Certifying the spin gap of a seven-site cluster with 12 bonds in the attractive Hubbard model

The seven sites have one orbital each, and the 12 bonds are 1–2–…–7, 1–5, 1–7, 2–6, 3–6, 4–7 and 5–7. The Hamiltonian is H = −t Σ hᵢⱼ + U Σ nᵢ↑nᵢ↓, where hᵢⱼ = Σσ (c†ᵢσ cⱼσ + h.c.) hops along a bond. Here t = 1 and U = −2, so energies are in units of t.

For four electrons in this finite lattice model, E(S) is the lowest energy with total spin S. Which spin lies lowest, and by how much?

Bounds are rounded outwards (lower ones down, upper ones up). Gaps and percentages come from the rounded numbers.

The one-electron levels are −3.504, −1.191, −0.618, 0.191, 1, 1.618 and 2.504, so four free electrons close a shell below a gap of 0.573. Site by site, the frontier orbitals are (0.17, −0.54, −0.54, 0.17, 0.37, −0.28, 0.37) at −1.191 and (0.60, 0.37, −0.37, −0.60, 0, 0, 0) at −0.618. Lieb's theorem for attraction gives a singlet ground state, but not the size of the gap.

S | multiplets | free electrons | E(S) ≤ (numerical eigenvector)
0 | 196 | −9.39 | −10.994
1 | 210 | −8.82 | −9.764
2 | 35 | −5.12 | −5.121

The trial states suggest Δ = E(1) − E(0) ≈ 1.230, but a positive lower bound on Δ needs a lower bound on E(1) above −10.994. We minimize ⟨H⟩ over moments for which ⟨A†B⟩ is a positive semidefinite matrix, and verify the dual solution in interval arithmetic. The sector enters as ⟨A†Z⟩ = 0 for Z = Σnᵢ − 4 and the total Sᶻ − S and S⁺, which annihilate a multiplet's top state. Operators that lead to an impossible sector are set to annihilate the state. Moments are averaged over the four permutations of the sites that preserve H. Rung 0 draws A and B from 1, cᵢσ, nᵢ, nᵢ↑nᵢ↓, cᵢ↑cᵢ↓ and the spins Sᵢ, and each later rung adds a family, all together with adjoints, spin-rotated images and i ↔ j.

rung | added | moments | seconds | E(0) ≥ | E(1) ≥ | Δ ≥ | Δ ≤
0 | – | 75 and 133 | 0.1 | −13.391 | −10.817 | 0.177 | 3.627
1 | nᵢ↓cᵢ↑ on the 7 sites | 102 and 187 | 0.1 | −11.240 | −9.881 | 1.113 | 1.476
2 | c†ⱼ↓cᵢ↑cᵢ↓ on the 12 bonds | 249 and 477 | 0.4 | −11.189 | −9.827 | 1.167 | 1.425
3 | nᵢcⱼ↑ on the 12 bonds | 461 and 889 | 1.5 | −11.030 | −9.780 | 1.214 | 1.266
4 | c†c and cc on all 21 pairs (the D, Q and G conditions) | 605 and 1293 | 4.8 | −11.001 | −9.765 | 1.229 | 1.237

Rung 0 is the first to prove Δ > 0, and the last bracket is 0.65% as wide as the expected gap. For the other spins, a certified diagonalization gives E(2) ≥ −5.122. So the ground state is a singlet, and these bounds put every other spin at least 1.229 higher. Here the sectors are small enough for verified Cholesky factorizations of H − E. With the numerical eigenvectors they give −10.9946 ≤ E(0) ≤ −10.9945 and −9.7641 ≤ E(1) ≤ −9.7640, so 1.2304 ≤ Δ ≤ 1.2306. The differences of each rung's two lower bounds, 1.359, 1.362, 1.250 and 1.236 from rung 1 on, are only estimates. At rung 4, a rotation-invariant mixture with only ⟨S²⟩ ≥ 2 has 605 moments and gives E(1) ≥ −9.852, a loss of 0.087. Keeping Sᶻ = 1 but dropping the condition on S⁺ gives −9.765, with no loss at these digits.

Some uncertified moments at rung 4, beside the symmetry-averaged trial states', are:

moment | S = 0, optimum | S = 0, trial | S = 1, optimum | S = 1, trial
⟨Sᶻ₁⟩ | 0.000 | 0.000 | 0.186 | 0.186
⟨Sᶻ₂⟩ | 0.000 | 0.000 | 0.199 | 0.199
⟨Sᶻ₅⟩ | 0.000 | 0.000 | 0.084 | 0.084
⟨Sᶻ₆⟩ | 0.000 | 0.000 | 0.062 | 0.062
⟨h₁₂⟩ | 0.144 | 0.138 | 0.695 | 0.695
⟨h₁₅⟩ | 0.787 | 0.788 | 0.721 | 0.721
⟨h₂₃⟩ | 1.451 | 1.461 | 0.698 | 0.698
⟨h₂₆⟩ | 0.966 | 0.970 | 0.835 | 0.835
⟨h₅₆⟩ | 0.439 | 0.436 | 0.499 | 0.499
⟨h₅₇⟩ | 1.344 | 1.349 | 1.024 | 1.024
electrons per orbital at −1.191 | 1.848 | 1.858 | 0.996 | 0.996
electrons per orbital at −0.618 | 0.089 | 0.080 | 0.997 | 0.997
electrons per orbital at 0.191 | 0.028 | 0.027 | 0.015 | 0.015
electrons per orbital at 1.000 | 0.026 | 0.026 | 0.009 | 0.009

For other values of U the first rungs give these lower bounds on Δ.

U | E(0) ≤ | E(1) ≤ | difference | rung 1 | rung 2 | rung 3 | rung 4
−8 | −19.181 | −14.182 | 4.999 | 4.220 | 4.518 | 4.839 | 4.996
1 | −8.827 | −8.452 | 0.375 | 0.351 | 0.360 | 0.370 | 0.374
2 | −8.391 | −8.151 | 0.240 | 0.164 | 0.192 | 0.225 | 0.239
4 | −7.778 | −7.698 | 0.080 | −0.129 | −0.059 | 0.033 | 0.079
8 | −7.096 | −7.163 | −0.067 | −0.503 | −0.388 | −0.190 | −0.068
16 | −6.512 | −6.697 | −0.185 | −0.864 | −0.740 | −0.407 | −0.188